Replacing the long-range repulsion in the anion of fulvene by a short-range lower bound

The neutral parent is C₆H₆, with the SMILES C=C1C=CC=C1. Its six carbons, numbered in that order, have one π orbital each, and the six bonds are 1–2–3–4–5–6 and 2–6. The Hamiltonian is H = −t Σ hᵢⱼ + U Σ nᵢ↑nᵢ↓ + Σ Vᵢⱼ(nᵢ − 1)(nⱼ − 1), where hᵢⱼ = Σσ (c†ᵢσ cⱼσ + h.c.) hops along a bond. Here t = 2.4 eV and U = 11.26 eV. The geometry is idealized as flat, with bonds of 1.4 Å, regular rings and radial bonds from the rings. The last sum has each pair of atoms once. At r Å apart, Vᵢⱼ is Ohno's form U/√(1 + (Ur/14.4)²) rounded to 0.01 eV, which at the shortest distances gives 7.59 eV at 1.40 Å, 5.54 eV at 2.265 Å and 5.14 eV at 2.49 Å.

E₀ is the lowest energy of this finite Pariser–Parr–Pople model with seven π electrons. How much of the repulsion can a short-range model keep, while staying below it as an operator?

Bounds are rounded outwards (lower ones down, upper ones up), and the uniform repulsion W is rounded down. Errors come from the printed numbers.

Up to one-body terms the repulsion is ½Σᵢⱼ Vᵢⱼnᵢnⱼ, with Vᵢᵢ = U. Its rows for inequivalent atoms are:
atom 1: 11.26, 7.59, 5.14, 3.75, 3.75, 5.14
atom 2: 7.59, 11.26, 7.59, 5.54, 5.54, 7.59
atom 3: 5.14, 7.59, 11.26, 7.59, 5.54, 5.54
atom 4: 3.75, 5.54, 7.59, 11.26, 7.59, 5.54

Put xᵢ = nᵢ − ρᵢ, with ρ = (1.23, 1.07, 1.18, 1.17, 1.17, 1.18) rounded from the symmetry-averaged density of H's numerical ground state and adjusted so that Σxᵢ = 0; all eigenvalues below are on such neutral vectors. If V − W is positive semidefinite on them, dropping ½x·(V − W)x can only lower the energy. This is Onsager's argument, and it leaves the repulsion W and a one-body potential. The simpler model's ground state, tried in the full H, also gives an upper bound. A uniform on-site W can be as large as V's least eigenvalue, 2.162 eV, whose charge pattern is (0.23, −0.74, 0.42, −0.16, −0.16, 0.42). With W = 2.16 eV, the dropped term's mean in H's numerical ground state is spread over V's eigenvectors as follows.

eigenvalue v | ⟨x²⟩ along it | ½(v − 2.16)⟨x²⟩
2.162 | 0.6968 | 0.001
2.403 | 0.7323 | 0.089
4.551 | 0.4018 | 0.480
6.987 | 0.2692 | 0.650
9.857 | 0.1848 | 0.711

A small semidefinite program then chooses, for each of two ranges, a W that is positive semidefinite on neutral vectors and makes that mean nearly least, and V − W ⪰ 0 is checked exactly after rounding. The table has one entry of each symmetry class where some W isn't 0.

atom or pair | V | W on-site | W up to one bond
1 | 11.26 | 6.42 | 4.24
2 | 11.26 | 0.66 | 4.40
3 | 11.26 | 3.49 | 5.71
4 | 11.26 | 1.77 | 4.86
1–2 | 7.59 | 0 | 1.12
2–3 | 7.59 | 0 | 1.54
3–4 | 7.59 | 0 | 2.05
4–5 | 7.59 | 0 | 1.20

Each interacting model's energy is certified by Cholesky factorization in every spin sector, in about 0.05 s. The best determinant found gives −2.799 eV, which is 0.539 eV above the last row's upper bound. Errors are measured from that bound, as shares of this correlation energy.

W | largest eigenvalue of V − W | dropped term's mean in H's state | Σ⟨nᵢ↑nᵢ↓⟩ in the simpler model | E₀ ≥ | E₀ ≤ | lower bound's error
none (Hartree) | 9.86 | 4.399 | 1.98 | −8.306 | −2.634 | 922%
uniform on-site | 7.70 | 1.931 | 1.82 | −5.496 | −3.049 | 400%
on-site | 7.00 | 1.426 | 1.77 | −4.940 | −3.114 | 297%
up to one bond | 4.27 | 0.421 | 1.76 | −3.802 | −3.288 | 86%
all of V | 0.00 | 0.000 | 1.73 | −3.339 | −3.338 | –

Cutting V off in the fluctuations x, while keeping the one-body potential, isn't safe. Taking U alone or U and the bonds' Vᵢⱼ as W leaves least eigenvalues of −9.10 and −9.57 eV in V − W, and gives energies of about 3.312 and −4.274 eV, the first of which is above E₀.